Barta bounds for the 3pπ level of NeLi¹²⁺ at R = 0.6

An electron in ℝ³ has H = −½Δ − 10/r_A − 3/r_B in atomic units, with A and B fixed 0.6 apart. With ξ = (r_A+r_B)/0.6 and η = (r_B−r_A)/0.6, 3pπ is ρe^(iφ)f(ξ)g(η), in cylindrical ρ and φ, where f has one node and g has no node. We enclose its energy E without any integral.

Bounds are rounded outwards (lower ones down, upper ones up). Gaps come from the printed bounds.

For E = −(50/9)p², 2r_Ar_B(H−E) acts on fg as the sum of
X = −(ξ²−1)∂² − 4ξ∂ + p²(ξ²−1) − 7.8ξ and Y = −(1−η²)∂² + 4η∂ + p²(1−η²) − 4.2η.
X's second eigenvalue α and Y's lowest β grow with p and cancel at 3pπ, so α + β ≥ 0 at some p proves E ≥ −(50/9)p². Barta's inequality, applied between the nodes, keeps them within the ranges of Xf/f and Yg/g for trial functions with the right numbers of nodes. These ratios have poles unless Xf and Yg vanish at the nodes.

From below, take p = 1.23, t = (ξ−1)/(ξ+1) in [0,1), and f = (ξ+1)^(1.18) e^(−1.23ξ)h(t). Then Xf/f has the term (2.46×3.18 − 7.8)ξ ≥ 0.0228, and the rest is −5.263 − 2.572t − [t(1−t)²h″ + (2 − 4.56t − 2.36t²)h′]/h. Put h = (t−0.369)exp(∫v dt) with v ≈ 0.014, which makes Xf vanish at 0.369. That makes the rest
0.130 − 0.107t + 0.005t² − 0.0002t³,
which runs from 0.130 at t = 0 to 0.029 at 1. Adding the ξ term's 0.0228, α ≥ 0.05.
Put g = exp(∫v dη) with v = 1.05. Then Yg/g = 1.513 − 4.2η − 1.513η² − (1−η²)(1.103) + 4η(1.05)
= 0.410 − 0.410η²,
whose turning and end values are 0.000 at η = −1, 0.410 at 0 and 0.000 at 1. So β ≥ 0.00, α + β ≥ 0.05, and E ≥ −(50/9)(1.23)² ≥ −8.41. Here and below, coefficients are shown rounded, but each step and value uses the exact ones.

From above, take p = 1.2, and f = (ξ+1)^(1.25) e^(−1.2ξ)h(t). Then Xf/f has the term (2.4×3.25 − 7.8)ξ = 0, and the rest is −5.5 − 2.8125t − [t(1−t)²h″ + (2 − 4.3t − 2.5t²)h′]/h. Put h = (t−0.383)exp(∫v dt) with v ≈ 0.0467, which makes Xf vanish at 0.383. That makes the rest
−0.3715 + 0.0373t + 0.0277t² − 0.0022t³,
which runs from −0.3715 at t = 0 to −0.3087 at 1. So α ≤ −0.308.
Put g = exp(∫v dη) with v = 1.1. Then Yg/g = 1.44 − 4.2η − 1.44η² − (1−η²)(1.21) + 4η(1.1)
= 0.23 + 0.2η − 0.23η²,
whose turning and end values are −0.2000 at η = −1, 0.2735 at 0.43 and 0.2000 at 1. So β ≤ 0.274, α + β ≤ −0.034, and E ≤ −(50/9)(1.2)² ≤ −8.000.

At p = 1.23, α's floor 0.05 becomes −1.12 with the node 0.369 at 0.359 and −0.43 with the node 0.369 at 0.379. At p = 1.23, β's floor 0.00 becomes −4.20 without the coefficient 1.05. Without (ξ+1)^(1.18), Xf/f would fall like −2.88ξ and give no bound.

Tuning p, the nodes and the polynomials in the two exponents, of the listed degrees in t and η, gives these bounds on E. It starts from a fit to the finite-difference results below. The slack is how far the floors lie under α and β at the true p.
degrees | lower | upper | gap/(−E) | slack under α, β | time
1, 0 | −12.5 | −5.4 | 88% | 0.0009, 4 | 40 ms
1, 1 | −8.29 | −8.05 | 3.0% | 0.0009, 0.3 | 50 ms
2, 2 | −8.096 | −8.075 | 0.26% | 8×10⁻⁶, 0.02 | 60 ms
2, 3 | −8.0835 | −8.0805 | 0.037% | 8×10⁻⁶, 0.003 | 50 ms
3, 4 | −8.08142 | −8.08114 | 0.0035% | <10⁻⁶, 0.0002 | 60 ms
4, 6 | −8.08125392 | −8.08125341 | 6.3×10⁻⁶% | <10⁻⁶, <10⁻⁶ | 70 ms

Finite differences, uncertified, give E ≈ −8.08125 and α = −β ≈ −0.2509, with f vanishing at t ≈ 0.380.